A particle in a floor plan of nine rectangles

· A B ·
C D E ·
F G H I

The columns are 2, 1, 3 and 2 wide, and the rows, from the top, 2, 1 and 3 high. Bound the lowest eigenvalue λ of the continuum −∇² in the lettered region, with ψ = 0 on its walls. Which shared edges matter most to the lower bound?

Bounds are rounded outwards (lower ones down, upper ones up). Gaps and losses come from the printed bounds.

Enlarging the region lowers λ, so the enclosing 8×6 box gives λ ≥ π²(1/64 + 1/36) ≥ 0.4283. Rounding it into a disc of the same area 38 also lowers it (Faber–Krahn), so λ ≥ 2.4048²π/38 ≥ 0.4781. Along a wall-to-wall chord of length ℓ, the kinetic energy is at least π²/ℓ² per unit probability. Summed over the axis-parallel chords through a point, 1/ℓ² is 1/64 + 1/36 = 25/576 in G and H; 1/36 + 1/36 = 1/18 in D and E; 1/64 + 1/16 = 5/64 in F; 1/36 + 1/16 = 13/144 in A, B and C; 1/64 + 1/9 = 73/576 in I. So λ ≥ 25π²/576 ≥ 0.4283.

The inscribed 4×6 rectangle ABDEGH gives λ ≤ 13π²/144 ≤ 0.8911. A better trial state mixes the normalized ground states of three rectangles, each extended by zero: u₁ on ABDEGH (4×6, level 0.8911), u₂ on CDEFGH (6×4, level 0.8911) and u₃ on FGHI (8×3, level 1.251). Where they overlap, (∫uᵢuⱼ, ∫∇uᵢ·∇uⱼ) is (0.656, 0.360) for u₁u₂; (0.509, 0.219) for u₁u₃; (0.794, 0.613) for u₂u₃. These are rounded to the safe side, and ψ = 10u₁ + 8u₂ + 3u₃ has ∫ψ² ≥ 346.612 and ∫|∇ψ|² ≤ 257.5634, so λ ≤ 0.7431.

Hersch's method gives each shared edge its own number p, and adds p∫ψ² over that edge to the energy on one side and −p∫ψ² on the other, which changes nothing in total. Each rectangle then separates into intervals with these Robin coefficients at their ends (∞ at walls), and λ is at least the lowest rectangle's level. The table gives each interval's two coefficients and its ground state, with rounded constants and coordinates measured within the rectangle, and adds up the exact levels, each rounded down.

rectangle | x ends: ground state | y ends: ground state | level ≥
A | (∞, −0.51): sin(1.15x) | (−0.91, ∞): sinh(0.852(2−y)) | 1.333 − 0.726 = 0.607
B | (0.51, ∞): sin(0.727(3−x)) | (−0.45, ∞): sin(0.271(2−y)) | 0.529 + 0.073 = 0.602
C | (∞, −0.95): sinh(0.899x) | (−0.47, ∞): sin(1.20(1−y)) | −0.809 + 1.431 = 0.622
D | (0.95, −0.36): sin(0.455x + 0.45) | (−0.22, 0.91): cos(0.629y + 0.34) | 0.206 + 0.396 = 0.602
E | (0.36, ∞): sin(0.685(3−x)) | (−0.21, 0.45): cos(0.367y + 0.52) | 0.469 + 0.134 = 0.603
F | (∞, −0.44): sin(0.296x) | (∞, 0.47): sin(0.717y) | 0.087 + 0.514 = 0.601
G | (0.44, −0.15): cos(0.452x − 0.77) | (∞, 0.22): sin(0.635y) | 0.204 + 0.402 = 0.606
H | (0.15, 0.79): sin(0.455(3−x) + 0.52) | (∞, 0.21): sin(0.631y) | 0.207 + 0.397 = 0.604
I | (−0.79, ∞): sinh(0.699(2−x)) | (∞, ∞): sin(πy/3) | −0.489 + 1.096 = 0.607

Hence λ ≥ 0.601, set by F. Subdividing tightens this. Each row below uses the optimal p on its grid for the lower bound, and Rayleigh–Ritz with piecewise biquadratic functions for the upper one. Graded parts grow as 1:3:5:… from both ends.

parts per side | numbers p | functions | lower | upper | gap/upper | time
1 | 11 | 23 | 0.604 | 0.647 | 6.6% | 8 ms
2 equal | 58 | 117 | 0.616 | 0.639 | 3.6% | 10 ms
4 equal | 260 | 521 | 0.625 | 0.637 | 1.9% | 30 ms
8 equal | 1096 | 2193 | 0.6308 | 0.6355 | 0.74% | 0.1 s
8 graded | 1096 | 2193 | 0.6327 | 0.6351 | 0.38% | 0.1 s
16 graded | 4496 | 8993 | 0.63430 | 0.63495 | 0.10% | 0.5 s

The certificate's 0.601 closes 78% of the gap between Faber–Krahn's 0.4781 and the upper bound 0.63495.

The undivided rectangles give 0.6049 with optimal p. Here one edge at a time is held at p = 0, a plain Neumann cut, and the others are re-optimized.

edge | size of its best p | λ ≥ | loss
H–I | 0.79 | 0.5197 | 0.0852
B–E | 0.45 | 0.5342 | 0.0707
F–G | 0.44 | 0.5494 | 0.0555
E–H | 0.21 | 0.5539 | 0.0510
C–D | 0.96 | 0.5758 | 0.0291
A–D | 0.90 | 0.5761 | 0.0288
D–E | 0.36 | 0.5862 | 0.0187
G–H | 0.15 | 0.5868 | 0.0181
A–B | 0.52 | 0.5887 | 0.0162
C–F | 0.47 | 0.5932 | 0.0117
D–G | 0.22 | 0.5981 | 0.0068

The largest p, 0.96 at C–D, isn't the most needed: its two rectangles hold 5.6% of the best trial state, and those of H–I hold 46%.